Ground-state bootstrap of a circuit of five Josephson junctions on three islands

Superconducting islands 1, 2 and 3 and the ground, 0, are joined by the junctions 1–0, 1–2 (area 0.75, flux phase π), 1–3 (flux phase π), 2–0 (area 0.75) and 3–0 (two pairs at a time). A junction of the default area, 1, has capacitance C and Josephson energy 15, in units of e²/2C. H = 4nᵀc⁻¹n + V, where c is the capacitance matrix in units of C, nⱼ = −i ∂/∂φⱼ counts Cooper pairs, with no cut-off, and
  V = −15 cos φ₁ − 11.25 cos φ₂ + 15 cos(φ₁ − φ₃) + 11.25 cos(φ₁ − φ₂) − 15 cos 2φ₃.
Bound the ground energy E₀ on both sides.

Bounds, including derived ones, are rounded outwards (lower ones down, upper ones up). Gaps and growth factors come from the printed numbers.

Here c = [2.75, −0.75, −1; −0.75, 1.5, 0; −1, 0, 2], so the charging energy is (32n₁² + 32n₁n₂ + 32n₁n₃ + 48n₂² + 16n₂n₃ + 38n₃²)/15. The ground state is invariant under (φ₁, φ₂, φ₃) → (−φ₁, −φ₂, −φ₃). For an angle θ, write i[H, θ] = 2κm with [θ, m] = i, and V′ = i[m, V]. The stationarity of m sin tθ is the recursion 2κt⟨m cos tθ m⟩ = ⟨V′ sin tθ⟩ − ½κt³⟨cos tθ⟩. For instance, at t = 1:
  θ = φ₁: κ = 32/15, m = n₁ + 0.5n₂ + 0.5n₃, V′ = 15 sin φ₁ + 5.625 sin φ₂ − 7.5 sin(φ₁ − φ₃) − 5.625 sin(φ₁ − φ₂) + 15 sin 2φ₃
    ⟨m cos θ m⟩ = (1800 − 256⟨cos φ₁⟩ − 675⟨cos φ₂⟩ − 900⟨cos φ₃⟩ − 1800⟨cos 2φ₁⟩ − 675⟨cos(φ₁ + φ₂)⟩ + 675⟨cos(φ₁ − φ₂)⟩ + 900⟨cos(2φ₁ − φ₃)⟩ + 675⟨cos(2φ₁ − φ₂)⟩ − 1800⟨cos(φ₁ + 2φ₃)⟩ + 1800⟨cos(φ₁ − 2φ₃)⟩)/1024
  θ = φ₁ − φ₃: κ = 38/15, m = (8n₁ + 4n₂ − 11n₃)/19, V′ = (120 sin φ₁ + 45 sin φ₂ − 285 sin(φ₁ − φ₃) − 45 sin(φ₁ − φ₂) − 330 sin 2φ₃)/19
    ⟨m cos θ m⟩ = (−4275 + 1800⟨cos φ₃⟩ + 4950⟨cos(φ₁ + φ₃)⟩ − 722⟨cos(φ₁ − φ₃)⟩ − 675⟨cos(φ₂ − φ₃)⟩ − 1800⟨cos(2φ₁ − φ₃)⟩ − 675⟨cos(φ₁ + φ₂ − φ₃)⟩ + 675⟨cos(φ₁ − φ₂ − φ₃)⟩ + 4275⟨cos(2φ₁ − 2φ₃)⟩ + 675⟨cos(2φ₁ − φ₂ − φ₃)⟩ − 4950⟨cos(φ₁ − 3φ₃)⟩)/2888

For a real periodic F, H is the local energy ε = (H exp F)/exp F plus a positive form in the operators ∂ⱼ − ∂ⱼF. Take
  F = 1.67 cos φ₁ + 0.85 cos φ₂ − 1.21 cos(φ₁ − φ₃) − 0.85 cos(φ₁ − φ₂) + 0.67 cos 2φ₃
  ∂₁F = −1.67 sin φ₁ + 1.21 sin(φ₁ − φ₃) + 0.85 sin(φ₁ − φ₂)
  ∂₂F = −0.85 sin φ₂ − 0.85 sin(φ₁ − φ₂)
  ∂₃F = −1.21 sin(φ₁ − φ₃) − 1.34 sin 2φ₃
  ε = (−1412367 − 1484400 cos φ₁ − 1052380 cos φ₂ + 323312 cos φ₃ + 446224 cos 2φ₁ + 227120 cos(φ₁ + φ₂) + 356708 cos(φ₁ + φ₃) + 1790200 cos(φ₁ − φ₃) + 1052380 cos(φ₁ − φ₂) + 173400 cos 2φ₂ − 82280 cos(φ₂ − φ₃) − 1231600 cos 2φ₃ − 323312 cos(2φ₁ − φ₃) − 227120 cos(2φ₁ − φ₂) − 82280 cos(φ₁ + φ₂ − φ₃) + 358048 cos(φ₁ + 2φ₃) − 358048 cos(φ₁ − 2φ₃) + 82280 cos(φ₁ − φ₂ − φ₃) − 231200 cos(φ₁ − 2φ₂) + 91120 cos(φ₂ + 2φ₃) − 91120 cos(φ₂ − 2φ₃) + 278179 cos(2φ₁ − 2φ₃) + 82280 cos(2φ₁ − φ₂ − φ₃) + 173400 cos(2φ₁ − 2φ₂) − 356708 cos(φ₁ − 3φ₃) − 91120 cos(φ₁ − φ₂ + 2φ₃) + 91120 cos(φ₁ − φ₂ − 2φ₃) + 341164 cos 4φ₃)/150000
A sum of squares proves ε ≥ −35.1, so E₀ ≥ −35.1.

At level L, an operator O combines products of up to L of V's exponentials, and of up to L − 1 with one nⱼ. Every state has ⟨O†O⟩ ≥ 0, and the ground state is stationary and has ⟨O†[H, O]⟩ ≥ 0 too. The least and greatest ⟨H⟩ that they allow bound E₀, by exactly checked semidefinite duals. The gap is from the lower bound to the best trial energy, relative to the zero-point energy, E₀ − min V ≈ 14.8.

L | operators | lower, from ⟨O†O⟩ alone | lower | upper | gap | seconds
1 | 14 | −35.9 | −35.2 | none | 0.18 | 0.2
2 | 88 | −32.610 | −32.5829 | −19.8 | 2.6×10⁻⁴ | 36

Trial states give E₀ ≤ −30.7 (a product state) and E₀ ≤ −32.5790 (all |nⱼ| ≤ 13). With constraints left out at level 2:

restriction | lower | distance from the best trial energy grows by
no exponential multiplies an nⱼ | −32.646 | ×17
⟨O†[H, O]⟩ ≥ 0 only at level 1, stationarity kept | −32.606 | ×6.9
no new operator uses φ₁ | −32.616 | ×9.5

The constraints bound other means too. The last two columns are uncertified.

mean of | certified at level 2, with ⟨H⟩ ≤ the trial energy | an optimum of ⟨O†O⟩ ≥ 0 at level 1 | product state
cos φ₁ | [0.8554, 0.8586] | 0.73 | 0.87
cos(φ₁ − φ₂) | [−0.136, −0.081] | −0.28 | 0.15
cos(φ₁ − φ₃) | [−0.8691, −0.8674] | −0.88 | −0.82
cos φ₂ | [0.081, 0.136] | 0.28 | 0.29

O = −0.5 sin φ₁ + sin φ₂ + 0.2 sin(φ₁ − φ₃) − sin(φ₁ − φ₂) has zero mean, ⟨O[H, O]⟩ ≤ 4.92 and ⟨O²⟩ ≥ 2.637, so E₁ − E₀ ≤ 1.866 (diagonalization gives 1.740). The harmonic approximation min V + ½Σω, with min V ≈ −47.337 and ω ≈ 4.99, 9.88, 18.37, gives −30.717, which is provably too high.